Quantum Max Cut on a ring of 11 with one edge capped

On 12 qubits, hᵢⱼ = (1 − SWAPᵢⱼ)/2 projects on a singlet. Bound the top eigenvalue λ of Σ hᵢⱼ over the 13 edges 1–2, 1–11, 1–12, 2–3, 2–12, 3–4, 4–5, 5–6, 6–7, 7–8, 8–9, 9–10, 10–11.

Bounds are rounded outwards (lower ones down, upper ones up). Percentages come from the printed bounds, and the share of λ that the matching achieves is rounded down.

Any state's score bounds λ from below. A maximum cut, {1,2,4,6,8,10} | {3,5,7,9,11,12}, misses 1–2, and scores 12/2 as a product state. Singlets on the matching 1–12, 2–3, 4–5, 6–7, 8–9, 10–11 leave 1/4 on the other edges, and score 6 + 7/4 = 7.75.

From above, a star of d edges has Σh ≤ (d+1)/2, so the positive parts of 2⟨h⟩ − 1 form a fractional matching. Its dual, yᵢ + yⱼ ≥ 1 with y = 1/2 on every vertex, gives λ ≤ (13 + 6)/2 = 9.5.

Squares of Hermitian operators are nonnegative, and expand by h² = h and {hᵢⱼ, hᵢₖ} = (hᵢⱼ + hᵢₖ − hⱼₖ)/2. Images are under (1 2)(3 11)(4 10)(5 9)(6 8).
  (3 − 2(h₄,₅ + h₅,₆))² = 9 − 6(h₄,₅ + h₅,₆) − 2h₄,₆, weight 1, 2 images
  (3 − 2(h₆,₇ + h₇,₈))² = 9 − 6(h₆,₇ + h₇,₈) − 2h₆,₈, weight 1
  (3 − 2(h₁,₁₁ + h₁₀,₁₁))² = 9 − 6(h₁,₁₁ + h₁₀,₁₁) − 2h₁,₁₀, weight 1, 2 images
  (3 − 2(h₁,₂ + h₁,₁₂ + h₂,₁₂))² = 9 − 6(h₁,₂ + h₁,₁₂ + h₂,₁₂), weight 1
The weighted sum is ≥ 0, with constant 2×9 + 9 + 2×9 + 9 = 54. Dropping non-edges, each coefficient of −h should reach 6:
  1–2: 6
  1–11, 2–3: 6
  1–12, 2–12: 6
  3–4, 10–11: 6
  4–5, 9–10: 6
  5–6, 8–9: 6
  6–7, 7–8: 6
So λ ≤ 54/6 = 9.

Diagonalization certifies 8.49188 ≤ λ ≤ 8.49189. Measured from the lower end, the stars are 12% off and these squares 6.0%. At level k of a hierarchy, a semidefinite program finds the best sum of squares of degree-k polynomials in Paulis or swaps:
  Pauli level 1 (36 moments): λ ≤ 11.7318, 38% off
  swap level 1 (796 moments, 0.3 s): λ ≤ 8.6328, 1.7% off
  Pauli level 2 (796 moments, 0.6 s): λ ≤ 8.5065, 0.17% off
  swap level 1 plus products of two edges (1819 moments, 2 s): λ ≤ 8.49221, 0.0039% off

Uncertified ⟨h⟩ at swap level 1 (in brackets, the top eigenstate), for one edge of each symmetry class: 0.25 (0.17) on 1–2, 0.77 (0.76) on 1–11, 0.61 (0.64) on 1–12, 0.67 (0.66) on 3–4, 0.73 (0.72) on 4–5, 0.70 (0.69) on 5–6, 0.71 (0.70) on 6–7. The relaxation puts 17.522 on the 55 pairs within {1…11}, where a total spin ≥ 1/2 allows (11 − 1)(11 + 3)/8 = 17.5. That constraint alone gains almost nothing.

Total spin 6 scores 0. For each lower total spin S, the top eigenvalue, and its bound from swap level 1 with ⟨hS²⟩ = S(S+1)⟨h⟩ imposed:
  S = 5, irrep [11,1], dimension 12 − 1 = 11: 2.249; bound 2.303
  S = 4, irrep [10,2], dimension 66 − 12 = 54: 4.168; bound 4.512
  S = 3, irrep [9,3], dimension 220 − 66 = 154: 5.873; bound 6.385
  S = 2, irrep [8,4], dimension 495 − 220 = 275: 7.248; bound 7.727
  S = 1, irrep [7,5], dimension 792 − 495 = 297: 8.179; bound 8.496
  S = 0, irrep [6,6], dimension 924 − 792 = 132: 8.492; bound 8.626
Only S = 0 and 1 have bounds reaching λ.

By the printed squares alone, the matching achieves 7.75/9 ≥ 86.1% of λ.